Choosing moments to bound the energy of a nine-site piece of the triangular lattice in the Hubbard model

The sites, with one orbital each, lie on a triangular grid:

 1   2   3
   4       5   6
     7   8
       9

The 11 nearest-neighbour bonds are 1–2–3, 5–6, 7–8–9, 1–4, 2–4, 3–5, 4–7, 5–8 and 7–9. The Hamiltonian is H = −t Σ hᵢⱼ + U Σ nᵢ↑nᵢ↓, where hᵢⱼ = Σσ (c†ᵢσ cⱼσ + h.c.) hops along a bond. Here t = 1 and U = 4, so energies are in units of t.

E₀ is the lowest energy of this finite lattice model with six electrons. Which of eight families of constraints raise a lower bound on it most cheaply?

Bounds are rounded outwards (lower ones down, upper ones up). Unless stated otherwise, gaps and percentages come from the printed numbers.

The one-electron levels are −2.623, −1.900, −1.456, −0.189, 0.496, 0.673, 1.301, 1.594 and 2.104, so six free electrons close a shell below a gap of 1.267, at a total of −11.96. With the interaction, the best determinant found, which breaks spin symmetry with |n↑ − n↓| up to 0.61, gives E₀ ≤ −7.9997, and a Lanczos vector of spin 0 over 7056 determinants gives E₀ ≤ −9.1838. Their difference, 1.1841, serves as the correlation energy.

A ground state makes the matrix ⟨A†B⟩ positive semidefinite for A, B in any list of operators, and has ⟨A†(Σnᵢ − 6)⟩ = 0, so the least ⟨H⟩ under these conditions is a lower bound. The first list has 1, cᵢσ, nᵢ, nᵢ↑nᵢ↓, cᵢ↑cᵢ↓, the spins Sᵢ and their adjoints. Averaging over spin rotations leaves 270 unknown moments, and the bound is −11.9562, which up to rounding is no better than dropping the interaction. No state has the optimal moments found. They make site 5 empty, single and double with probabilities p₀ = 0.040, p₁ = 0.960 and p₂ = 0.000, for which Cauchy–Schwarz limits √(⟨h₃₅⟩² + ⟨h₅₆⟩² + ⟨h₅₈⟩²) to √(8p₁)(√p₀ + √p₂) = 0.55, yet they have √(1.283² + 1.182² + 0.813²) = 1.92.

At site 2 the equations of motion are
  [c₂↑, H] = −c₁↑ − c₃↑ − c₄↑ + 4n₂↓c₂↑,
  [n₂↓c₂↑, H] = 4n₂↓c₂↑ − (n₂↓c₁↑ − S⁻₂c₁↓ + c†₁↓c₂↑c₂↓) − (n₂↓c₃↑ − S⁻₂c₃↓ + c†₃↓c₂↑c₂↓) − (n₂↓c₄↑ − S⁻₂c₄↓ + c†₄↓c₂↑c₂↓).
They suggest some of these eight candidates, each taken together with adjoints, spin-rotated images and i ↔ j:
- Hubbard operators: nᵢ↓cᵢ↑ on the 9 sites
- bond hops: c†ᵢσ cⱼσ′ on the 11 bonds
- spin-dressed electrons: Sᶻᵢcⱼ↑ + S⁻ᵢcⱼ↓ on the 11 bonds
- charge-dressed electrons: nᵢcⱼ↑ on the 11 bonds
- spin-3/2 operators: S⁺ᵢcⱼ↓ on the 11 bonds
- assisted hops: Σσ (nᵢ,−σ − ½)c†ᵢσ cⱼσ on the 11 bonds
- distant spin dressings: Sᶻᵢcₖ↑ + S⁻ᵢcₖ↓ on the 12 pairs i, k two bonds apart
- three-site density matrices: ρ ⪰ 0 on the 14 connected triples

Each round tries every candidate left. The table gives the share of the remaining gap that it closes, and in brackets the moments that it adds. Of those that close at least 2% and a third of the round's largest share, the best per added moment is kept. A row ends when its family is kept, and too large means over 3500 moments. We stop after six rounds. Figures for sets whose bounds aren't printed use unrounded values.

candidate | round 1 | round 2 | round 3 | round 4 | round 5 | round 6
Hubbard operators | 83% (108)
bond hops | 73% (443) | 23% (421) | 7% (373) | 1% (331) | <0.1% (289) | 7% (585)
spin-dressed electrons | 0% (389) | 70% (498)
charge-dressed electrons | 21% (385) | 50% (494) | 36% (796)
spin-3/2 operators | 0% (284) | 0% (262) | 8% (148) | 0.2% (148) | 0% (148) | 0% (148)
assisted hops | 42% (817) | 23% (772) | 8% (760) | 0.2% (658) | 3% (484)
distant spin dressings | 0% (446) | 38% (560) | 33% (932) | 32% (1231) | too large | too large
three-site density matrices | 74% (1021) | 48% (952) | 34% (790) | 24% (626)

round | added | moments | largest block | seconds for the kept set | E₀ ≥ | gap/correlation energy
1 | Hubbard operators | 378 | 18 | 0.08 | −9.6488 | 39%
2 | spin-dressed electrons | 876 | 40 | 0.6 | −9.3224 | 12%
3 | charge-dressed electrons | 1672 | 62 | 3.3 | −9.2725 | 7.5%
4 | three-site density matrices | 2298 | 62 | 6.2 | −9.2516 | 5.7%
5 | assisted hops | 2782 | 62 | 10 | −9.2493 | 5.5%
6 | bond hops | 3367 | 84 | 17 | −9.2446 | 5.1%

The spin-dressed electrons work together with the Hubbard operators: they raise the bound by under 0.001 in round 1, but by 0.3264 in round 2. Once the Hubbard operators are in, the gain from three-site density matrices falls from 2.061 to 0.221. Leaving one family out of the final set multiplies its gap by 2.2 (Hubbard operators), 1.92 (spin-dressed electrons), 1.20 (charge-dressed electrons), 1.36 (three-site density matrices), 1.11 (assisted hops) and 1.08 (bond hops).

Here are some uncertified moments of the optima found, beside the trial state's. Spin correlations are left out where the energy needn't fix them yet.

moment | round 1 | round 2 | round 6 | trial state
⟨n₁⟩ | 0.634 | 0.618 | 0.626 | 0.629
⟨n₂⟩ | 0.680 | 0.683 | 0.684 | 0.686
⟨n₃⟩ | 0.712 | 0.659 | 0.651 | 0.639
⟨n₄⟩ | 0.679 | 0.669 | 0.671 | 0.670
⟨n₅⟩ | 0.712 | 0.741 | 0.744 | 0.751
⟨n₁↑n₁↓⟩ | 0.028 | 0.033 | 0.037 | 0.039
⟨n₂↑n₂↓⟩ | 0.035 | 0.054 | 0.056 | 0.057
⟨n₃↑n₃↓⟩ | 0.020 | 0.024 | 0.025 | 0.028
⟨n₄↑n₄↓⟩ | 0.033 | 0.047 | 0.050 | 0.052
⟨n₅↑n₅↓⟩ | 0.030 | 0.069 | 0.072 | 0.076
⟨h₁₂⟩ | 1.058 | 1.123 | 1.130 | 1.143
⟨h₁₄⟩ | 1.161 | 1.113 | 1.121 | 1.133
⟨h₂₃⟩ | 0.888 | 0.759 | 0.722 | 0.688
⟨h₂₄⟩ | 0.934 | 1.029 | 1.056 | 1.071
⟨h₃₅⟩ | 0.934 | 1.029 | 1.048 | 1.060
⟨S₁·S₂⟩ | – | −0.187 | −0.189 | −0.193
⟨S₁·S₄⟩ | – | −0.182 | −0.186 | −0.187
⟨S₂·S₃⟩ | – | −0.080 | −0.070 | −0.064
⟨S₂·S₄⟩ | – | −0.158 | −0.162 | −0.163

The mean occupations per one-electron orbital, each rounded on its own, are:

level | round 1 | round 2 | round 6 | trial state
−2.623 | 1.899 | 1.927 | 1.910 | 1.902
−1.900 | 1.782 | 1.847 | 1.873 | 1.884
−1.456 | 1.615 | 1.743 | 1.770 | 1.792
−0.189 | 0.541 | 0.198 | 0.162 | 0.126
0.496 | 0.103 | 0.077 | 0.070 | 0.068
0.673 | 0.047 | 0.082 | 0.075 | 0.077
1.301 | 0.007 | 0.045 | 0.045 | 0.050
1.594 | 0.002 | 0.042 | 0.052 | 0.051
2.104 | 0.004 | 0.039 | 0.044 | 0.049

With the multipliers checked in interval arithmetic, the families kept give −9.2446 ≤ E₀ ≤ −9.1838. For other values of U, here is the bracket with the first list and Hubbard operators, and the share of it that one more family closes.

U | −8 | −2 | 1 | 2 | 8 | 16
E₀ ≤ | −27.409 | −14.515 | −11.010 | −10.254 | −8.049 | −7.177
E₀ ≥ | −28.006 | −14.682 | −11.057 | −10.418 | −8.992 | −8.531
bond hops | 0% | 1% | 0.5% | 13% | 22% | 17%
spin-dressed electrons | 16% | 42% | 66% | 68% | 71% | 70%
charge-dressed electrons | 35% | 39% | 48% | 48% | 52% | 52%
spin-3/2 operators | 0% | 0% | 0% | 0% | 0% | 0%
assisted hops | 2% | 1% | 4% | 9% | 43% | 61%
distant spin dressings | 4% | 23% | 40% | 41% | 28% | 19%
three-site density matrices | 13% | 15% | 30% | 40% | 54% | 59%